A sum of squares for a cluster–Ising model on an infinite comb

Each site has a spin ½ with Pauli matrices X, Y, Z, and a string is a product of these. H is the sum of h over all shifts of the site numbers by multiples of 2. Enclose the ground-state energy per cell, e₀, for
  (a) h = −Z₁X₃Z₄Z₅ − 2Z₁X₂ − X₁X₂ − X₁X₃
  (b) h = −3Z₁X₃Z₄Z₅ − Z₁X₂ − Y₁Y₂ + Y₁Y₃

Bounds are rounded outwards (lower ones down, upper ones up). Unless stated otherwise, percentages come from the rounded numbers as printed.

(a) Giving each term its own lowest eigenvalue, e₀ ≥ −5. The aim is to write the energy as a constant plus squares A†A, whose means cannot be negative. H is unchanged by shifts. Average the ground state over them, and write ≃ between operators that then have equal means. In A†A, two strings with real coefficients leave a cross term only if they commute, and a relative factor i reverses that. Take
  A₁ = 10 − 3Z₃X₅Z₆Z₇ − 6Z₃X₄ − 3X₃X₄ − 3X₃X₅ − X₂X₃
    A₁² = 164 − 60Z₃X₅Z₆Z₇ − 120Z₃X₄ − 60X₃X₄ − 60X₃X₅ − 20X₂X₃ + 36X₄X₅Z₆Z₇ + 18X₄X₅ + 6X₂X₄ + 6X₂X₅ ≃ 164 − 60Z₁X₃Z₄Z₅ − 120Z₁X₂ − 60X₁X₂ − 60X₁X₃ − 2X₂X₃ + 36X₂X₃Z₄Z₅ + 6X₂X₄ + 6X₂X₅
  A₂ = 3X₂ − X₄ − X₅ − 3X₃Z₄Z₅
    A₂² = 20 − 6X₂X₄ − 6X₂X₅ − 18X₂X₃Z₄Z₅ + 2X₄X₅ ≃ 20 − 6X₂X₄ − 6X₂X₅ − 18X₂X₃Z₄Z₅ + 2X₂X₃
Let W = A₁² + A₂², and compare it with the energy term by term:
operator | coefficient in W | in 60h
Z₁X₃Z₄Z₅ | −60 | −60
Z₁X₂ | −120 | −120
X₁X₂ | −60 | −60
X₁X₃ | −60 | −60
X₂X₃ | −2 + 2 = 0 | 0
X₂X₃Z₄Z₅ | 36 − 18 = 18 | 0
X₂X₄ | 6 − 6 = 0 | 0
X₂X₅ | 6 − 6 = 0 | 0
1 | 164 + 20 = 184 | 0
So 60h ≃ W − 184 − 18X₂X₃Z₄Z₅. As ⟨W⟩ ≥ 0 and no string's mean exceeds 1 in size, e₀ ≥ (−184 − 18)/60 = −101/30 ≥ −3.3667.

For an upper bound, start from the uniform mixture with Z₁X₂ = Z₁X₃Z₄Z₅ = 1, repeated every two sites. With c = cos θ and s = sin θ, U = exp(iθG/2) has U†PU = cP + i·sPG if P anticommutes with G. Apply U, with all its repeats, for
  G = Y₁, c₁ = 40/41, s₁ = −9/41
Only products of the fixed strings have nonzero means in the starting state, so ⟨Z₁X₃Z₄Z₅⟩ = c₁³ = 64000/68921, ⟨Z₁X₂⟩ = c₁ = 40/41, ⟨X₁X₂⟩ = −s₁ = 9/41, ⟨X₁X₃⟩ = 0. This gives ⟨h⟩ = −64000/68921 − 2·(40/41) − 9/41 ≤ −3.0993.

Hence −3.3667 ≤ e₀ ≤ −3.0993, a gap of 8.6% of the trial energy's depth below the spectrum's mean (at 0). A ring of 12 sites gives −3.175 (uncertified). Of the unrounded lower bound's slack in that ring, in shares rounded to add up, the squares in turn hold 63%, 25%, and the leftover terms 12%.

(b) Term by term, e₀ ≥ −6. Average as before. Take
  A₁ = 10 − 9Z₁X₃Z₄Z₅ − 3Y₅Y₆ + 3Y₅Y₇
    A₁² = 199 − 180Z₁X₃Z₄Z₅ − 60Y₅Y₆ + 60Y₅Y₇ − 18Y₆Y₇ ≃ 199 − 180Z₁X₃Z₄Z₅ − 60Y₁Y₂ + 60Y₁Y₃ − 18Y₂Y₃
  A₂ = 3 − 3Z₁X₂ + Y₂Y₃
    A₂² = 19 − 18Z₁X₂ + 6Y₂Y₃
Let W = A₁² + 3A₂²:
operator | in W | in 60h
Z₁X₃Z₄Z₅ | −180 | −180
Z₁X₂ | 3·(−18) = −54 | −60
Y₁Y₂ | −60 | −60
Y₁Y₃ | 60 | 60
Y₂Y₃ | −18 + 3·6 = 0 | 0
1 | 199 + 3·19 = 256 | 0
So 60h ≃ W − 256 − 6Z₁X₂. Thus e₀ ≥ (−256 − 6)/60 = −131/30 ≥ −4.3667.

For an upper bound, take the uniform mixture with Z₁X₂ = Z₁X₃Z₄Z₅ = 1, repeated every two sites. Only products of the fixed strings have nonzero means, so ⟨Y₁Y₂⟩ = ⟨Y₁Y₃⟩ = 0. This gives ⟨h⟩ = −3 − 1 = −4.

Hence −4.3667 ≤ e₀ ≤ −4, a gap of 9.2% of the trial energy's depth below the spectrum's mean (at 0). A ring of 12 sites gives −4.164. The squares hold 72%, 27%, and the leftover terms 1%.